Cutting a nine-site piece of the triangular lattice into fragments: lower bounds in the attractive Hubbard model

The sites, with one orbital each, lie on a triangular grid:

 1   2       3   4
       5       6   7
         8   9

The 10 nearest-neighbour bonds are 1–2, 3–4, 6–7, 8–9, 2–5, 3–6, 4–6, 4–7, 5–8 and 6–9. The Hamiltonian is H = −t Σ hᵢⱼ + U Σ nᵢ↑nᵢ↓, where hᵢⱼ = Σσ (c†ᵢσ cⱼσ + h.c.) hops along a bond. Here t = −1 and U = −2, so energies are in units of |t|.

We bound E₀, the lowest energy of this finite lattice model with 10 electrons, using interacting pieces of at most six sites.

Bounds are rounded outwards (lower ones down, upper ones up, after a tiny safety margin that can shift even round values). Gaps and percentages come from the printed numbers.

From above, the best determinant found gives −17.370 and a Lanczos vector of spin 0 over 15,876 determinants gives E₀ ≤ −17.793, with a hopping energy of −10.6. For a lower bound, put xᵢ = nᵢ − 1 and qᵢ = xᵢ²/2. Since Σxᵢ = 1, the on-site terms equal −2Σqᵢ − 1, and any multiple μ(Σxᵢ − 1) can be subtracted. If H is cut into pieces, E₀ is at least the sum of their lowest eigenvalues, each taken over all electron numbers N and spins S (Anderson's bound).

Start with the bonds. Each term is shared equally among those of the 10 pieces that contain it. Here μ = 1.2, which leaves a constant of 0.2. Like pieces share a row.

piece | how many | N, S | energy ≥
h₁₂ − 2q₁ − q₂ − 1.2x₁ − 0.6x₂ | 1 | 4, 0 | −3.301
h₂₅ − (q₂ + q₅) − 0.6(x₂ + x₅) | 3 | 2, 0 | −2.562
h₃₄ − q₃ − (2/3)q₄ − 0.6x₃ − 0.4x₄ | 2 | 2, 0 | −2.475
h₃₆ − q₃ − 0.5q₆ − 0.6x₃ − 0.3x₆ | 3 | 2, 0 | −2.442
h₄₆ − (2/3)q₄ − 0.5q₆ − 0.4x₄ − 0.3x₆ | 1 | 2, 0 | −2.317

So E₀ ≥ 0.2 − 3.301 − 3×2.562 − 2×2.475 − 3×2.442 − 2.317 = −25.380. The pieces' ground states disagree: ⟨q₂⟩ is 0.311 in {2, 5} but 0.500 in {1, 2} (the symmetry-averaged trial state has 0.330). Moving a little of a term to the piece where it contributes the higher energy raises the sum.

The next table tunes the shares, then adds a free-electron piece that spans the whole graph (its minimum is −Σ|one-electron levels|), and then lets overlapping pieces trade terms Sᵢ·Sⱼ, xᵢxⱼ and longer hops that cancel in the sum. Each entry has its own tuned μ. A piece that lies inside a larger one is dropped.

pieces | how many | sites in each | equal | tuned | free piece | trades | gap/hopping energy | seconds
bonds | 10 | 2 | −25.236 | −24.908 | −19.997 | −19.997 | 21% | 1.4
stars (a site and its neighbours) | 5 | 3–5 | −18.816 | −18.261 | −18.258 | −18.188 | 3.7% | 2.4
connected triples | 11 | 3 | −20.870 | −20.053 | −18.941 | −18.692 | 8.5% | 1.9
connected sets of four | 10 | 4 | −20.271 | −18.480 | −18.364 | −18.116 | 3.0% | 3.1
bonds with all their neighbours | 4 | 4–6 | −18.911 | −18.021 | −18.021 | −17.917 | 1.2% | 6.3

For the bonds with all their neighbours, the three steps remove 80%, 0% and 9% of the equal shares' gap.

Here is a whole certificate on the bonds with all their neighbours, with the shares from the column “tuned” rounded. Here μ = −0.05, which leaves a constant of −1.05. A piece's slack is its mean in the trial state less its bound.

piece | copies | N, S | energy ≥ | slack
h₁₂ + 0.87h₂₅ + 0.18h₅₈ − 2q₁ − 2.04q₂ − 1.05q₅ + 0.18q₈ + 0.05x₁ + 0.02(x₅ + x₈) | 1 | 4, 0 | −4.383 | 0.052
0.13h₂₅ + 0.82h₅₈ + 0.71h₈₉ + 0.04q₂ − 0.95q₅ − 2.3q₈ − 0.51q₉ + 0.05x₂ + 0.03x₅ − 0.08x₈ + 0.06x₉ | 1 | 2, 0 | −3.434 | 0.139
h₃₄ + h₃₆ + h₄₆ + h₄₇ + h₆₇ + h₆₉ + 0.29h₈₉ − 2(q₃ + q₄ + q₆ + q₇) + 0.13q₈ − 1.49q₉ + 0.05(x₃ + x₄ + x₆ + x₇) + 0.11x₈ − 0.01x₉ | 1 | 5, 1/2 | −9.163 | 0.049
−0.01q₈ | 1 | 0, 0 or 2, 0 | −0.006 | 0.003

So E₀ ≥ −1.05 − 4.383 − 3.434 − 9.163 − 0.006 = −18.036. The slacks add up to 0.243, which is this certificate's gap, and 57% of that lies in the piece on {2, 5, 8, 9}. The best entry in the table of all the cuts gives −17.917 ≤ E₀ ≤ −17.793.